A particle in a polyomino of 17 squares

· · · · A
B C D E F
G H I J ·
K L M N O
P Q · · ·

A to Q are unit squares. Bound the lowest eigenvalue λ of the continuum −∇² in the lettered region, with ψ = 0 on its walls. Then bound the probabilities of some well-occupied squares.

Bounds, including those on probabilities, are rounded outwards (lower ones down, upper ones up). Gaps and the probabilities' ranges come from the printed bounds.

Enlarging the region lowers λ, so the enclosing 5×5 box gives λ ≥ π²(1/25 + 1/25) ≥ 0.7895. Rounding it into a disc of the same area 17 also lowers it (Faber–Krahn), so λ ≥ 2.4048²π/17 ≥ 1.068. Along a wall-to-wall chord of length ℓ, the kinetic energy is at least π²/ℓ² per unit probability. Summed over the axis-parallel chords through a point, 1/ℓ² is 1/25 + 1/16 = 41/400 in B, C, K and L; 1/16 + 1/16 = 1/8 in G and H; 1/25 + 1/9 = 34/225 in D, E, M and N; 1/16 + 1/9 = 25/144 in I and J; 1/25 + 1/4 = 29/100 in F; 1/16 + 1/4 = 5/16 in P and Q; and no less in A and O. So λ ≥ 41π²/400 ≥ 1.011.

The inscribed 4×3 rectangle BCDEGHIJKLMN gives λ ≤ 25π²/144 ≤ 1.714. A better trial state mixes the normalized ground states of two rectangles, each extended by zero: u₁ on BCDEGHIJKLMN (4×3, level 1.714) and u₂ on BCGHKLPQ (2×4, level 3.085). Where they overlap, (∫uᵢuⱼ, ∫∇uᵢ·∇uⱼ) is (0.534, 0.660) for u₁u₂. These are rounded to the safe side, and ψ = 5u₁ + u₂ has ∫ψ² ≥ 31.34 and ∫|∇ψ|² ≤ 52.535, so λ ≤ 1.677.

Hersch's method gives each shared edge its own number p, and adds p∫ψ² over that edge to the energy on one side and −p∫ψ² on the other, which changes nothing in total. Each square then separates into intervals with these Robin coefficients at their ends (∞ at walls), and λ is at least the lowest square's level. The table gives each interval's two coefficients and its ground state, with rounded constants and coordinates measured within the square, and adds up the exact levels, each rounded down.

square | x ends: ground state | y ends: ground state | level ≥
A | (∞, ∞): sin(πx) | (−2.9, ∞): sinh(2.88(1−y)) | 9.869 − 8.306 = 1.563
B | (∞, −0.77): sin(0.812x) | (−0.69, ∞): sin(0.935(1−y)) | 0.659 + 0.874 = 1.533
C | (0.77, 0.01): cos(0.787x − 0.77) | (−0.68, ∞): sin(0.949(1−y)) | 0.619 + 0.900 = 1.519
D | (−0.01, 0.72): cos(0.751x + 0.013) | (−0.66, ∞): sin(0.976(1−y)) | 0.564 + 0.953 = 1.517
E | (−0.72, 2.17): sinh(0.275(1−x) + 0.13) | (−0.4, ∞): sin(1.26(1−y)) | −0.076 + 1.598 = 1.522
F | (−2.17, ∞): sinh(2.11(1−x)) | (∞, 2.9): sin(2.44y) | −4.439 + 5.962 = 1.523
G | (∞, −0.73): sin(0.876x) | (0.17, 0.69): cos(0.866y − 0.19) | 0.767 + 0.750 = 1.517
H | (0.73, 0.05): cos(0.801x − 0.74) | (0.3, 0.68): cos(0.937y − 0.31) | 0.641 + 0.878 = 1.519
I | (−0.05, 0.73): cos(0.722x + 0.069) | (0.44, 0.66): cos(0.999y − 0.41) | 0.521 + 0.997 = 1.518
J | (−0.73, ∞): sin(0.876(1−x)) | (0.4, 0.4): cos(0.866y − 0.43) | 0.767 + 0.749 = 1.516
K | (∞, −0.61): sin(1.04x) | (0.87, −0.17): cos(0.667y − 0.92) | 1.082 + 0.445 = 1.527
L | (0.61, 0.43): cos(0.975x − 0.56) | (1.59, −0.3): sin(0.750y + 0.44) | 0.950 + 0.561 = 1.511
M | (−0.43, 0.78): sin(0.114(1−x) + 0.15) | (∞, −0.44): sin(1.23y) | 0.013 + 1.503 = 1.516
N | (−0.78, 2.9): sinh(0.289(1−x) + 0.10) | (∞, −0.4): sin(1.26y) | −0.084 + 1.598 = 1.514
O | (−2.9, ∞): sinh(2.88(1−x)) | (∞, ∞): sin(πy) | −8.306 + 9.869 = 1.563
P | (∞, −0.59): sin(1.06x) | (∞, −0.87): sin(0.616y) | 1.133 + 0.380 = 1.513
Q | (0.59, ∞): sin(1.88(1−x)) | (∞, −1.59): sinh(1.41y) | 3.517 − 1.993 = 1.524

Hence λ ≥ 1.511, set by L. Subdividing tightens this. Each row below uses the optimal p on its grid for the lower bound, and Rayleigh–Ritz with piecewise biquadratic functions for the upper one. Graded parts grow as 1:3:5:… from both ends.

parts per side | numbers p | functions | lower | upper | gap/upper | time
1 | 23 | 47 | 1.518 | 1.577 | 3.7% | 8 ms
2 equal | 114 | 229 | 1.541 | 1.570 | 1.8% | 20 ms
4 equal | 500 | 1001 | 1.554 | 1.568 | 0.89% | 50 ms
8 equal | 2088 | 4177 | 1.5609 | 1.5665 | 0.36% | 0.2 s
8 graded | 2088 | 4177 | 1.5630 | 1.5660 | 0.19% | 0.2 s
16 graded | 8528 | 17057 | 1.56507 | 1.56591 | 0.054% | 1.1 s

The certificate's 1.511 closes 89% of the gap between Faber–Krahn's 1.068 and the upper bound 1.56591.

Add a potential ±v where the ground state has probability P. As a trial state it gives λ(±v) ≤ λ ± vP, so with λ ≤ 1.56591, Hersch's lower bounds on λ(+v) and λ(−v) confine P.

place | v | λ(+v) ≥ | λ(−v) ≥ | proved range of P | best trial state
H | 0.2 | 1.61108 | 1.51600 | 22.5% to 25.0% | 23.8%
I | 0.2 | 1.60605 | 1.52073 | 20.0% to 22.6% | 21.3%
L | 0.2 | 1.58946 | 1.53792 | 11.7% to 14.0% | 12.8%
M | 0.5 | 1.60190 | 1.52244 | 7.1% to 8.7% | 7.9%